Bounds on ground-state correlations in the Hubbard model on the decorated honeycomb lattice at n = 9/10

Spin-½ electrons move on an infinite two-dimensional lattice with sites A, B, C, D and E in each cell. Each cell's bonds, with the far end's cell offset in brackets, are A–C, B–C, B–D, B–E, D–A(1,0), E–A(0,1). Coordination numbers are 3 for A and B, and 2 for C, D and E.

  H = −Σ_bonds t T_ij + Σ_sites U d_i,

with T_ij = Σ_σ (c†_iσ c_jσ + h.c.), n_i = n_i↑ + n_i↓ and d_i = n_i↑ n_i↓. Here t = 1 and U = 8. There are n = 9/10 electrons per site, or 9/2 per cell, and e is the ground-state energy per site. What can be proved about ⟨d(C00)⟩ and ⟨n(A00)⟩ and about other local means, in any ground state averaged over the translations and point symmetries of H? Sites are named by position, so B10 is site B of cell (1,0).

Bounds and proved ranges are rounded outwards (lower ends down, upper ends up). Percentages and ratios come from the printed numbers.

Averaging also over spin rotations changes none of the means bounded here. The state's expectation values (moments) have the given density, and obey four more kinds of constraint. Minimizing and maximizing a mean over all symmetric moments that do so is a semidefinite program, whose dual certifies the range.

Positivity: ⟨O†O⟩ ≥ 0 for every O on one bond, and for all linear combinations of the following. Operators are taken from windows: those of radius 0 to 3, counted in bonds, around the sites B00 C00 D00 hold 3, 6, 11 and 17 sites. The largest supplies c_i; b_i. That of radius 2 supplies S_i; {n_i, n_i²}; c_i c_i; c†_i c_j; c_i c_j; ñ_i c_j; S_i c_j; c†_i c_j c_j. Here a pair i, j is a bond; ñ_i = n_i − 1; b_iσ = (2n_i,−σ − 1)c_iσ; S is the spin. Adjoints and all spin components are included. These involve 781 moments and give e ≥ −0.627.

Energy: a ground state lies below every trial state. Uncorrelated sites, filled at random so as to minimize just the on-site terms, have energy 0. A Hartree–Fock state in a doubled cell (local spins up to 0.47, a net spin of 0.05 per site, densities that differ by up to 0.46 on equivalent sites) gives e ≤ −0.391. Separate strips holding 23/24 of the bonds, in matrix-product states of bond dimension 120, give e ≤ −0.476. So the moments' energy is held below −0.476.

Stationarity: ⟨[H, O]⟩ = 0 for every number-conserving O. A search among O of low degree gave 31 independent equations with no new moments, raising the bound to −0.624. Examples follow. We write P_ij = c†_i↑ c†_i↓ c_j↓ c_j↑ + h.c., X_ij = Σ_σ (c†_iσ c_jσ + h.c.) n_i,−σ, Y_ij = Σ_σ (c†_iσ c_jσ + h.c.)(n_i,−σ − n_j,−σ)², S_ij = ½ c†_i σ c_j + h.c. (σ being the Pauli matrices) and R_kij = c†_k↑ c†_k↓ (c_i↓ c_j↑ + c_j↓ c_i↑) + h.c.
O = Σ_σ c†_iσ c_jσ − h.c., with i = C10, j = A10, gives after merging equivalent terms
  −2⟨n(A10)⟩ + 2⟨n(C10)⟩ − ⟨T(A10,B10)⟩ − 8⟨X(A10,C10)⟩ + 8⟨X(C10,A10)⟩ + 2⟨T(D00,C10)⟩ = 0.
Without stationarity, the moments found at the lowest and highest ⟨d(C00)⟩ make it −2.43 and 2.39.
O = Σ_σ n_i,−σ c†_iσ c_jσ − h.c., with i = C10, j = A10, gives after merging equivalent terms
  4⟨d(C10)⟩ − ⟨n(A10) n(C10)⟩ + 4⟨S(A10)·S(C10)⟩ + 2⟨P(A10,C10)⟩ − 4⟨X(A10,C10)⟩ + 4⟨X(C10,A10)⟩ + 4⟨Y(A10,C10)⟩ + 2⟨X(D00,C10)⟩ − 0.5⟨n(C10) T(A10,B10)⟩ + 2⟨S(C10)·S(A10,B10)⟩ + ⟨R(C10,A10,B10)⟩ = 0.
Without stationarity, the moments found at the lowest and highest ⟨d(C00)⟩ make it −2.21 and 2.39.
O = Σ_σ n_i,−σ c†_iσ c_jσ − h.c., with i = A10, j = C10, gives after merging equivalent terms
  4⟨d(A10)⟩ + ⟨X(A10,B10)⟩ − ⟨n(A10) n(C10)⟩ + 4⟨S(A10)·S(C10)⟩ + 2⟨P(A10,C10)⟩ + 4⟨X(A10,C10)⟩ − 4⟨X(C10,A10)⟩ + 4⟨Y(A10,C10)⟩ − ⟨n(A10) T(D00,C10)⟩ + 4⟨S(A10)·S(D00,C10)⟩ + 2⟨R(A10,D00,C10)⟩ = 0.
Without stationarity, the moments found at the lowest and highest ⟨d(C00)⟩ make it 0.20 and −0.26.

Stability: the state is a ground state of H − μN for some chemical potential μ, so ⟨O†[H − μN, O]⟩ ≥ 0. This is imposed for linear combinations of one-site operators from the window of radius 2. Since μ is unknown, they have to conserve N. For Hermitian O it is the sum rule ⟨[O, [H, O]]⟩ ≥ 0:
  O = d(C00) gives 2⟨X(C00,A00)⟩ ≥ 0;
  O = n(C00) gives 2⟨T(A00,C00)⟩ ≥ 0.

The table has the proved ranges as constraints are added, and then as some are weakened again.
constraints | ⟨d(C00)⟩ | ⟨n(A00)⟩ | seconds
single bonds and energy | 0.000 to 0.270 | 0.499 to 1.417 | <0.1
positivity and energy | 0.000 to 0.103 | 0.697 to 1.071 | 5
+ stationarity | 0.011 to 0.065 | 0.791 to 0.974 | 4
+ stability | 0.011 to 0.065 | 0.791 to 0.974 | 4
all four, with the mean-field ceiling −0.391 | 0.006 to 0.085 | 0.762 to 1.006 | 4
no energy ceiling | 0.000 to 0.547 | 0.197 to 1.611 | 4
no energy ceiling and no stability | 0.000 to 0.703 | 0.041 to 1.880 | 4
For ⟨d(C00)⟩, stationarity narrows the range by 48%. With no ceiling it is 10 times as wide, and there stability cuts 22% of the range. For ⟨n(A00)⟩, stationarity narrows the range by 51%. With no ceiling it is 7.7 times as wide, and there stability cuts 23% of the range.

With all constraints, the proved ranges are these, beside uncertified values.
mean | bonds apart | proved range | best trial state | mean field
⟨n(A00)⟩ | 0 | 0.791 to 0.974 | 0.879 | 0.883
⟨n(C00)⟩ | 0 | 0.851 to 0.973 | 0.914 | 0.911
⟨d(C00)⟩ | 0 | 0.011 to 0.065 | 0.024 | 0.023
⟨d(A00)⟩ | 0 | 0.018 to 0.100 | 0.034 | 0.041
⟨T(A00,C00)⟩ | 1 | 0.506 to 0.844 | 0.583 | 0.527
⟨T(A00,B00)⟩ | 2 | −0.443 to 0.521 | 0.106 | −0.046
⟨T(C00,D00)⟩ | 2 | −0.290 to 0.270 | 0.030 | 0.043
⟨S(A00)·S(C00)⟩ | 1 | −0.350 to −0.051 | −0.226 | −0.166
⟨S(C00)·S(D00)⟩ | 2 | −0.272 to 0.250 | 0.046 | 0.104
⟨S(A00)·S(B00)⟩ | 2 | −0.482 to 0.250 | 0.021 | 0.151
⟨n(A00) n(C00)⟩ | 1 | 0.701 to 0.842 | 0.771 | 0.768
⟨n(A00) n(B00)⟩ | 2 | 0.482 to 0.981 | 0.762 | 0.773
⟨n(C00) n(D00)⟩ | 2 | 0.663 to 0.965 | 0.829 | 0.826
⟨P(A00,C00)⟩ | 1 | −0.006 to 0.068 | 0.023 | 0.026

The sign of the spin correlation is antiferromagnetic for ⟨S(A00)·S(C00)⟩, and left open for ⟨S(C00)·S(D00)⟩ and ⟨S(A00)·S(B00)⟩. The ranges exclude none of the mean-field values. The energy itself is known to 31% of the 0.476 gained over the uncorrelated sites: −0.624 ≤ e ≤ −0.476.